Which importance score picks the best cubic operators

Example 1: the ethylenebromonium ion with its C2–H6 and C2–H7 bonds stretched to 1.90 Å, in 3-21G

The ethylenebromonium ion (C₂H₄Br⁺, SMILES C1C[Br+]1, with its heavy atoms numbered from the left), with its C2–H6 and C2–H7 bonds stretched from 1.09 to 1.90 Å. Its nuclei are fixed at these points, in Å:
C1 −0.769 −1.224 0
C2 0.697 −1.248 0
Br −0.006 0.599 0
H4 −1.311 −1.432 0.919
H5 −1.311 −1.432 −0.919
H6 1.632 −1.642 1.606
H7 1.632 −1.642 −1.606
We keep 18 electrons in 32 localized RHF/3-21G orbitals, and freeze 32 core electrons. Filled in Hartree–Fock: 1 = σ(C1–C2), 2 = σ(C1–C2–Br), 3 = σ(C1–H4), 4 = σ(C1–H5), 5 = σ(H6–C2–H7), 6 = σ′(H6–C2–H7), 7 = s(Br), 8 = p(Br), 9 = pz(Br). Empty: 10 = σ*(C1–C2), 11 = σ*(C1–Br), 12 = σ*(C1–H4), 13 = σ*(C1–H5), 14 = σ*(C2–Br), 15 = σ*(C2–H6), 16 = σ*(C2–H7). Outer (empty, and beyond the valence shells): 17–20 = s, px, py, pz on C1; 21–24 = s, px, py, pz on C2; 25–28 = s, px, py, pz on Br; 29 = s on H4; 30 = s on H5; 31 = s on H6; 32 = s on H7.

H is the Hamiltonian in these orbitals, defined by its integrals rounded to doubles, and E₀ is its lowest singlet energy, in this finite basis and not the continuum. Energies are in millihartree, measured from the Hartree–Fock energy, rounded to −2637.05071 hartree. Hartree–Fock means the solution that our iterations reach, which need not be the lowest. Bounds are proved, rounding errors included, and other numbers are only computed. The bounds are rounded outwards, and the windows between them come from the printed numbers. A solve can stop short of its optimum, usually by under 0.1 millihartree, so two solves of the same program can differ slightly.

A lower bound L comes from a semidefinite program that writes H − L as a sum of squares, plus terms that vanish at this electron number and spin. The P, Q and G conditions supply the squares O†O in which O is a sum of terms a_p a_q (P), of terms a†_p a†_q (Q), or of terms a†_p a_q and a constant (G). The T2′ condition supplies (C + u)†(C + u) + (C + v)(C + v)†, whose three-body parts cancel. Here C is a sum of cubic terms a†_p a_q a_r, and u and v are sums of single annihilators. We use the doublet part of T2′, in which C has spin ½ and is a sum of terms E_pq a_r, where E_pq = a†_p↑ a_q↑ + a†_p↓ a_q↓. The dual program minimizes the energy over one- and two-electron density matrices that give the vanishing terms a zero mean and no allowed square a negative one. No real state need have these relaxed density matrices. A square's mean is a quadratic form in its coefficients, so each condition says that this form's matrix has no negative eigenvalue. To write it, we normal-order the terms with respect to Hartree–Fock, and count distinct products of spin-orbital operators as orthonormal.

An upper bound comes from a trial state, for which we try two or more choices of orbitals and starting point, suggested by a rough solve with T2′, and keep the most promising. Apart from the bound, we compute the state's second-order perturbation correction, from a random sample of its terms if there are too many to sum.

A selected-CI trial state of about 500,000 determinants in localized orbitals gives E₀ ≤ −307.4, and second-order perturbation theory would lower its energy by 8.3. P, Q and G give E₀ ≥ −417.5, so the window between the bounds is 110.1 wide.

The whole T2′ matrix has rows for 32³ = 32768 index triples pqr. It gives E₀ ≥ −321.3, a window of 13.9. We now start from no triples, and add them in batches. In each round every score below proposes the remaining triples that it ranks highest, we solve with each proposal, and we keep the one that gains most. The batches' sizes are drawn at random, first as 2% to 4% of all triples and then as 45% to 90% of those that we have, and rounded to one figure. We stop once we have 97% of the whole matrix's gain, or when the next batch, before rounding, would take us past 70% of its triples. The triples pqr and prq go together, with the larger of their scores. We work out the scores with energies in hartree, and add 10⁻⁷ d_p d_q d_r to break ties. Here d_p is how far the trial state's occupation of p lies from Hartree–Fock's, and Γ_ps,qr = Σ_στ ⟨a†_pσ a†_sτ a_rτ a_qσ⟩ is the two-electron density matrix.
- product: d_p d_q d_r.
- occupied indices: how many of p, q and r are occupied in Hartree–Fock.
- occupied annihilators: how many of q and r are occupied in Hartree–Fock.
- exchange: the exchange integral (pq|qp) times d_r.
- relaxed Γ: the sum of Γ_ps,qr² over s in the present relaxed density matrices, for p and s different from q and r.
- weighted eigenvectors: the triple's diagonal element in the whole T2′ matrix at the present relaxed density matrices, times its squared coefficient in the ten lowest eigenvectors, each weighted by the size of its eigenvalue, and averaged over pqr and prq.
- random: a random number.

In order of the orbitals, d = 0.038, 0.049, 0.027, 0.027, 0.110, 0.181, 0.014, 0.047, 0.012, 0.027, 0.047, 0.020, 0.020, 0.051, 0.146, 0.146, 0.002, 0.003, 0.003, 0.004, 0.003, 0.004, 0.002, 0.004, 0.005, 0.004, 0.003, 0.006, 0.002, 0.002, 0.001, 0.001.

Before trying a change, we find the lowest and the fifth-lowest eigenvalue of the enlarged T2′ matrix at the present relaxed density matrices, in thousandths. A negative eigenvalue is a violation, and any above −0.05 is shown as 0. For each proposal we also give its two highest triples, and its commonest patterns. A pattern such as e†ff says that p is an empty valence orbital and q and r are filled, and o is outer.

Round 1, with a batch of at most 1000 triples.
score | highest triples | patterns | lowest eigenvalue | fifth
product | (6,6,6) (6,16,6) | f†fe 26%, e†fe 23%, f†ff 16% | −36.1 | −24.3
occupied indices | (6,6,6) (5,6,6) | f†ff 73%, f†fe 18% | −16.4 | −11.5
occupied annihilators | (6,6,6) (16,6,6) | f†ff 50%, e†ff 41% | −26.8 | −6.5
exchange | (4,6,4) (3,6,3) | o†fo 23%, o†eo 18%, f†fe 14% | −13.3 | −8.4
relaxed Γ | (6,16,16) (6,15,15) | e†ff 34%, f†ee 28%, f†eo 14% | −32.0 | −17.5
weighted eigenvectors | (6,16,16) (6,15,15) | e†ff 31%, f†ee 26% | −47.4 | −27.9
random | (23,21,16) (20,30,12) | o†fo 14%, o†oo 14%, o†eo 10% | 0 | 0
Gains (here and below, from the unrounded bounds), largest first: weighted eigenvectors 24.3, relaxed Γ 20.3, product 8.3, occupied annihilators 7.3, exchange 3.4, occupied indices 2.6, random 0.00.
The best proposal makes 999 triples and gives E₀ ≥ −393.2, a window of 85.8.

Round 2, with a batch of at most 500 triples.
score | highest triples | patterns | lowest eigenvalue | fifth
product | (2,6,6) (8,6,6) | f†fe 35%, e†fe 30%, f†ff 18% | −8.5 | −5.3
occupied indices | (2,6,6) (8,6,6) | f†ff 100% | −8.1 | −6.3
occupied annihilators | (2,6,6) (8,6,6) | f†ff 70%, e†ff 23% | −6.9 | −4.8
exchange | (4,6,4) (3,6,3) | o†fo 29%, o†eo 26%, f†ff 12% | −7.8 | −5.9
relaxed Γ | (11,9,2) (28,9,7) | f†eo 31%, o†ff 23%, e†ff 22% | −6.7 | −4.5
weighted eigenvectors | (6,9,6) (5,5,3) | f†eo 32%, f†ff 19%, f†fe 12% | −14.3 | −9.3
random | (11,23,5) (32,30,5) | o†fo 16%, o†oo 13%, o†eo 11% | −2.5 | −1.0
Gains, largest first: relaxed Γ 13.4, weighted eigenvectors 12.3, exchange 7.8, occupied annihilators 4.7, occupied indices 4.6, product 3.4, random 1.6.
The best proposal makes 1498 triples and gives E₀ ≥ −379.7, a window of 72.3.

Round 3, with a batch of at most 800 triples.
score | highest triples | patterns | lowest eigenvalue | fifth
product | (2,6,6) (8,6,6) | f†fe 34%, e†fe 28%, f†ff 18% | −10.5 | −6.9
occupied indices | (2,6,6) (8,6,6) | f†ff 83%, f†fe 17% | −11.5 | −7.7
occupied annihilators | (2,6,6) (8,6,6) | f†ff 67%, o†ff 20%, e†ff 13% | −8.3 | −6.4
exchange | (4,6,4) (3,6,3) | o†fo 28%, o†eo 22%, f†fe 12% | −9.4 | −6.8
relaxed Γ | (20,9,9) (24,8,6) | o†ff 33%, f†eo 26%, f†oo 13% | −5.3 | −4.2
weighted eigenvectors | (6,9,6) (5,5,3) | f†fe 26%, f†ff 23%, e†fe 12% | −14.7 | −10.3
random | (28,25,9) (6,29,3) | o†fo 16%, o†oo 14% | −3.8 | −1.4
Gains, largest first: weighted eigenvectors 15.0, relaxed Γ 12.9, exchange 12.2, occupied indices 8.9, occupied annihilators 8.5, product 4.7, random 2.4.
The best proposal makes 2297 triples and gives E₀ ≥ −364.7, a window of 57.3.

Round 4, with a batch of at most 2000 triples.
score | highest triples | patterns | lowest eigenvalue | fifth
product | (11,16,6) (11,15,6) | f†fe 22%, e†fe 21%, f†ff 12% | −4.9 | −4.1
occupied indices | (2,6,5) (6,5,2) | f†fe 35%, f†fo 25%, f†ff 24% | −6.7 | −4.0
occupied annihilators | (2,6,5) (6,5,2) | o†ff 57%, f†ff 24% | −5.4 | −3.8
exchange | (13,13,6) (12,12,6) | o†fo 20%, o†eo 16%, o†fe 11% | −5.0 | −3.9
relaxed Γ | (12,6,4) (24,8,6) | f†eo 32%, o†ff 31%, f†oo 19% | −4.2 | −3.2
weighted eigenvectors | (7,7,1) (8,8,7) | f†eo 22%, f†fe 14%, f†oo 13% | −9.1 | −6.2
random | (29,25,22) (23,30,6) | o†fo 17%, o†oo 13%, o†eo 11% | −1.9 | −1.4
Gains, largest first: weighted eigenvectors 15.8, relaxed Γ 15.4, occupied annihilators 14.1, exchange 13.4, occupied indices 8.6, product 7.2, random 4.1.
The best proposal makes 4297 triples and gives E₀ ≥ −348.9, a window of 41.5.

Round 5, with a batch of at most 3000 triples.
score | highest triples | patterns | lowest eigenvalue | fifth
product | (5,14,6) (6,5,2) | f†fe 13%, e†fe 13%, f†fo 12% | −2.9 | −1.8
occupied indices | (6,5,2) (6,2,2) | f†fo 50%, o†ff 21%, f†fe 18% | −1.7 | −1.4
occupied annihilators | (6,5,2) (6,2,2) | o†ff 36%, f†fe 13%, e†fe 13% | −2.9 | −2.1
exchange | (32,32,6) (31,31,6) | o†fo 19%, o†eo 16%, o†fe 12% | −2.7 | −2.1
relaxed Γ | (24,8,6) (23,8,6) | o†ff 29%, f†oo 28%, f†eo 24% | −2.3 | −1.9
weighted eigenvectors | (22,16,15) (21,16,5) | f†oo 17%, f†eo 15% | −3.5 | −2.9
random | (26,15,4) (15,28,13) | o†fo 16%, o†oo 15%, o†eo 13% | −1.2 | −0.9
Gains, largest first: weighted eigenvectors 12.4, exchange 12.0, relaxed Γ 11.8, occupied annihilators 10.6, occupied indices 6.9, product 5.7, random 4.3.
The best proposal makes 7296 triples and gives E₀ ≥ −336.6, a window of 29.2.

Round 6, with a batch of at most 4000 triples.
score | highest triples | patterns | lowest eigenvalue | fifth
product | (6,5,2) (6,2,2) | f†fo 17%, e†fo 16%, o†fe 16% | −1.2 | −0.9
occupied indices | (6,5,2) (6,2,2) | f†fo 58%, o†ff 20% | −1.2 | −0.8
occupied annihilators | (6,5,2) (6,2,2) | f†fo 22%, o†ff 20%, e†fo 20% | −1.6 | −1.2
exchange | (32,32,6) (31,31,6) | o†fo 19%, o†eo 17%, o†fe 13% | −1.6 | −1.4
relaxed Γ | (27,9,9) (29,3,2) | f†oo 29%, o†ff 20%, f†eo 18% | −1.4 | −1.0
weighted eigenvectors | (27,9,9) (25,28,7) | o†fe 10%, f†fo 10% | −1.9 | −1.7
random | (18,28,1) (13,27,13) | o†fo 19%, o†oo 16%, o†eo 14% | −0.9 | −0.6
Gains, largest first: weighted eigenvectors 10.1, exchange 9.7, relaxed Γ 7.3, occupied annihilators 6.2, occupied indices 5.3, product 3.6, random 3.3.
The best proposal makes 11296 triples and gives E₀ ≥ −326.5, a window of 19.1.

Round 7, with a batch of at most 9000 triples.
score | highest triples | patterns | lowest eigenvalue | fifth
product | (6,2,2) (3,15,5) | f†fo 19%, e†fo 15%, o†fe 14% | −0.9 | −0.7
occupied indices | (6,2,2) (1,6,2) | o†fo 27%, f†fo 21%, e†fo 16% | −1.0 | −0.7
occupied annihilators | (6,2,2) (1,6,2) | o†fo 37%, f†fo 21%, e†fo 16% | −1.0 | −0.8
exchange | (32,32,6) (31,31,6) | o†fo 23%, o†eo 20%, f†fo 11% | −1.0 | −0.8
relaxed Γ | (22,4,1) (22,3,1) | f†fo 16%, o†fo 15%, o†fe 13% | −0.9 | −0.7
weighted eigenvectors | (28,16,9) (28,15,9) | o†fo 18%, o†eo 15%, e†fo 12% | −1.1 | −0.9
random | (30,22,16) (22,17,3) | o†fo 20%, o†oo 18%, o†eo 16% | −0.7 | −0.5
Gains, largest first: weighted eigenvectors 4.6, exchange 4.5, occupied annihilators 4.0, relaxed Γ 4.0, occupied indices 3.8, product 3.4, random 2.8.
The best proposal makes 20296 triples and gives E₀ ≥ −321.9, a window of 14.5.

So 62% of the triples gain 95.6 of the possible 96.2, or 99%.

Example 2: nitrous acid with its O1–N–O3 angle at 140°, in 6-31G

The definitions and methods carry over from above, with every symbol now referring to this example.

Nitrous acid (HNO₂, SMILES ON=O, with its heavy atoms numbered from the left), with its O1–N–O3 angle set to 140°. Its nuclei are fixed at these points, in Å:
O1 0.196 −1.141 0
N 0.31 0.185 0
O3 −0.376 1.162 0
H −0.736 −1.462 0
We keep 18 electrons in 26 localized RHF/6-31G orbitals, and freeze 6 core electrons. Filled in Hartree–Fock: 1 = sp(O1), 2 = pz(O1), 3 = σ(O1–N), 4 = σ(O1–H), 5 = sp(N), 6 = σ(N–O3), 7 = πz(N–O3), 8 = s(O3), 9 = p(O3). Empty: 10 = σ*(O1–N), 11 = σ*(O1–H), 12 = σ*(N–O3), 13 = πz*(N–O3). Outer (empty, and beyond the valence shells): 14–17 = s, px, py, pz on O1; 18–21 = s, px, py, pz on N; 22–25 = s, px, py, pz on O3; 26 = s on H.

Energies are in millihartree, measured from the Hartree–Fock energy, rounded to −204.47168 hartree.

A selected-CI trial state of about 1 million determinants in localized orbitals gives E₀ ≤ −390.2, and second-order perturbation theory would lower its energy by 5.9. P, Q and G give E₀ ≥ −502.6, so the window between the bounds is 112.4 wide.

The whole T2′ matrix has rows for 26³ = 17576 index triples pqr. It gives E₀ ≥ −400.4, a window of 10.2. We now start from no triples, and add them in batches.
- least change: the least of d_p, d_q and d_r.
- median change: the median of d_p, d_q and d_r.
- integrals: the sum of (pq|sr)² over s ≠ r.
- trial Γ: the sum of Γ_ps,qr² over s in the trial state, for p and s different from q and r.

In order of the orbitals, d = 0.021, 0.045, 0.041, 0.028, 0.040, 0.030, 0.083, 0.018, 0.040, 0.063, 0.033, 0.037, 0.116, 0.006, 0.007, 0.006, 0.014, 0.007, 0.009, 0.004, 0.005, 0.007, 0.012, 0.007, 0.008, 0.003.

Round 1, with a batch of at most 400 triples.
score | highest triples | patterns | lowest eigenvalue | fifth
least change | (13,13,13) (7,13,13) | f†ff 31%, f†fe 26%, e†fe 16% | −6.8 | −4.0
median change | (13,13,13) (7,13,13) | e†fe 18%, f†fe 14% | −5.0 | −1.9
occupied annihilators | (13,7,7) (7,7,7) | f†ff 58%, e†ff 41% | −0.9 | 0
integrals | (8,13,8) (8,8,7) | f†fo 19%, f†ff 17%, f†fe 14% | −4.0 | −1.8
relaxed Γ | (7,13,13) (13,7,7) | e†ff 29%, o†ff 20%, f†ee 20% | −9.8 | −2.2
trial Γ | (13,7,7) (7,13,13) | e†ff 25%, f†eo 21%, o†ff 21% | −8.0 | −1.7
weighted eigenvectors | (7,13,13) (13,7,7) | e†ff 29%, f†ee 20%, f†eo 11% | −13.4 | −6.6
Gains (here and below, from the unrounded bounds), largest first: weighted eigenvectors 6.2, relaxed Γ 3.0, trial Γ 2.1, integrals 1.3, least change 0.92, median change 0.38, occupied annihilators 0.00.
The best proposal makes 399 triples and gives E₀ ≥ −496.4, a window of 106.2.

Round 2, with a batch of at most 300 triples.
score | highest triples | patterns | lowest eigenvalue | fifth
least change | (10,13,13) (10,13,7) | f†fe 33%, f†ff 32%, e†fe 19% | −7.1 | −4.5
median change | (10,13,13) (12,13,13) | f†fe 17%, e†fe 15% | −6.7 | −3.2
occupied annihilators | (10,7,7) (2,7,7) | f†ff 68%, e†ff 31% | −4.3 | −2.5
integrals | (8,13,8) (8,8,7) | f†fo 23%, f†ff 18%, f†fe 15% | −6.2 | −3.9
relaxed Γ | (11,4,2) (17,2,2) | f†eo 30%, o†ff 29%, e†ff 17% | −6.7 | −4.4
trial Γ | (11,4,2) (17,2,2) | f†eo 31%, o†ff 27%, f†oo 17% | −6.4 | −4.2
weighted eigenvectors | (12,13,13) (17,2,2) | f†eo 33%, e†ff 14%, f†fe 11% | −9.9 | −6.9
Gains, largest first: weighted eigenvectors 12.3, relaxed Γ 11.0, trial Γ 10.2, integrals 8.3, least change 3.7, median change 3.7, occupied annihilators 2.1.
The best proposal makes 699 triples and gives E₀ ≥ −484.1, a window of 93.9.

Round 3, with a batch of at most 600 triples.
score | highest triples | patterns | lowest eigenvalue | fifth
least change | (10,13,10) (10,13,2) | f†fe 34%, e†fe 25%, f†ff 23% | −6.1 | −4.2
median change | (11,13,13) (4,13,13) | f†fe 17%, e†eo 16%, e†fe 10% | −6.2 | −3.5
occupied annihilators | (2,7,7) (3,7,7) | f†ff 73%, e†ff 21% | −4.4 | −3.7
integrals | (8,13,8) (8,8,7) | f†fo 18%, o†fo 17%, o†eo 11% | −6.3 | −5.0
relaxed Γ | (17,2,1) (25,9,7) | o†ff 35%, f†eo 31%, e†ff 12% | −7.4 | −4.9
trial Γ | (17,2,1) (25,9,7) | o†ff 30%, f†eo 26%, e†ff 11% | −6.3 | −4.3
weighted eigenvectors | (8,25,13) (7,13,6) | f†eo 30%, f†ff 16%, f†fe 13% | −12.7 | −8.1
Gains, largest first: weighted eigenvectors 24.0, relaxed Γ 21.1, integrals 19.3, trial Γ 18.0, least change 6.1, median change 6.1, occupied annihilators 5.7.
The best proposal makes 1298 triples and gives E₀ ≥ −460.0, a window of 69.8.

Round 4, with a batch of at most 800 triples.
score | highest triples | patterns | lowest eigenvalue | fifth
least change | (10,13,10) (10,13,2) | f†fe 36%, f†ff 30%, e†fe 21% | −3.9 | −3.1
median change | (4,13,13) (13,17,13) | f†fo 13%, o†fe 13%, e†fo 13% | −3.2 | −2.3
occupied annihilators | (2,7,7) (3,7,7) | f†ff 65%, o†ff 20%, e†ff 15% | −3.0 | −1.9
integrals | (8,13,8) (8,8,7) | f†fo 20%, o†fo 18%, o†oo 12% | −4.1 | −3.1
relaxed Γ | (23,9,8) (25,8,7) | o†ff 40%, f†eo 21%, f†oo 15% | −4.4 | −2.9
trial Γ | (23,9,8) (25,8,7) | o†ff 32%, f†eo 15%, f†oo 11% | −3.8 | −2.8
weighted eigenvectors | (8,8,4) (4,13,13) | f†fe 20%, f†ff 14%, f†oo 11% | −6.9 | −4.9
Gains, largest first: integrals 18.1, relaxed Γ 17.5, trial Γ 17.1, weighted eigenvectors 15.4, median change 5.8, least change 5.5, occupied annihilators 4.9.
The best proposal makes 2098 triples and gives E₀ ≥ −441.9, a window of 51.7.

Round 5, with a batch of at most 1000 triples.
score | highest triples | patterns | lowest eigenvalue | fifth
least change | (10,13,2) (2,7,7) | f†fe 35%, f†ff 34%, e†fe 17% | −3.9 | −3.0
median change | (4,13,13) (13,17,13) | f†fo 13%, o†fe 13%, f†fe 13% | −2.9 | −2.4
occupied annihilators | (2,7,7) (3,7,7) | f†ff 54%, o†ff 33%, e†ff 12% | −2.9 | −2.3
integrals | (7,18,7) (18,21,7) | o†fo 21%, f†fo 17%, o†oo 14% | −3.7 | −2.1
relaxed Γ | (21,7,5) (18,7,5) | o†ff 41%, f†eo 22%, f†oo 21% | −3.0 | −2.2
trial Γ | (18,7,5) (21,7,5) | o†ff 34%, f†eo 19%, f†oo 16% | −2.4 | −2.0
weighted eigenvectors | (8,8,4) (8,11,8) | f†fe 17%, f†oo 16%, f†eo 15% | −7.4 | −4.4
Gains, largest first: relaxed Γ 17.6, trial Γ 17.0, weighted eigenvectors 15.8, integrals 12.8, occupied annihilators 9.2, least change 6.8, median change 6.5.
The best proposal makes 3097 triples and gives E₀ ≥ −424.3, a window of 34.1.

Round 6, with a batch of at most 2000 triples.
score | highest triples | patterns | lowest eigenvalue | fifth
least change | (7,10,2) (13,10,3) | f†ff 27%, f†fe 23%, f†fo 12% | −5.3 | −3.7
median change | (13,17,13) (17,13,13) | f†fo 28%, f†ff 15%, f†fe 12% | −3.8 | −3.1
occupied annihilators | (3,7,7) (11,7,7) | f†ff 27%, o†ff 26%, f†fe 19% | −4.9 | −3.4
integrals | (7,18,7) (18,21,7) | o†oo 17%, o†fo 16%, f†fo 14% | −4.8 | −3.3
relaxed Γ | (4,21,17) (5,21,17) | f†oo 28%, o†ff 18%, f†eo 11% | −3.6 | −2.6
trial Γ | (1,14,4) (6,18,13) | f†oo 20%, f†fo 15%, o†ff 13% | −3.0 | −2.4
weighted eigenvectors | (8,8,4) (4,8,4) | f†ff 18%, f†fo 16%, f†fe 16% | −6.6 | −4.6
Gains, largest first: integrals 13.5, weighted eigenvectors 12.9, relaxed Γ 11.7, trial Γ 11.6, occupied annihilators 10.3, least change 9.1, median change 8.6.
The best proposal makes 5097 triples and gives E₀ ≥ −410.8, a window of 20.6.

Round 7, with a batch of at most 4000 triples.
score | highest triples | patterns | lowest eigenvalue | fifth
least change | (3,7,7) (7,10,3) | f†fo 19%, f†ff 12%, o†fo 10% | −3.0 | −1.9
median change | (23,13,13) (19,13,13) | f†fo 24%, o†fe 14%, e†fo 13% | −3.2 | −2.1
occupied annihilators | (3,7,7) (11,7,7) | f†fo 30%, o†fe 15%, e†fo 15% | −2.8 | −2.0
integrals | (8,10,6) (13,22,12) | o†fo 19%, f†fo 14%, o†oo 13% | −2.6 | −1.9
relaxed Γ | (22,5,3) (17,7,4) | f†oo 25%, f†fo 15%, o†ff 13% | −2.8 | −2.1
trial Γ | (5,25,19) (5,23,19) | f†oo 21%, f†fo 16%, o†ff 12% | −2.3 | −1.8
weighted eigenvectors | (3,7,7) (5,7,2) | f†fo 20%, f†ff 10% | −3.8 | −2.5
Gains, largest first: relaxed Γ 8.1, trial Γ 8.0, weighted eigenvectors 8.0, occupied annihilators 7.2, integrals 7.1, median change 6.6, least change 5.8.
The best proposal makes 9096 triples and gives E₀ ≥ −402.7, a window of 12.5.

So 52% of the triples gain 99.9 of the possible 102.2, or 98%.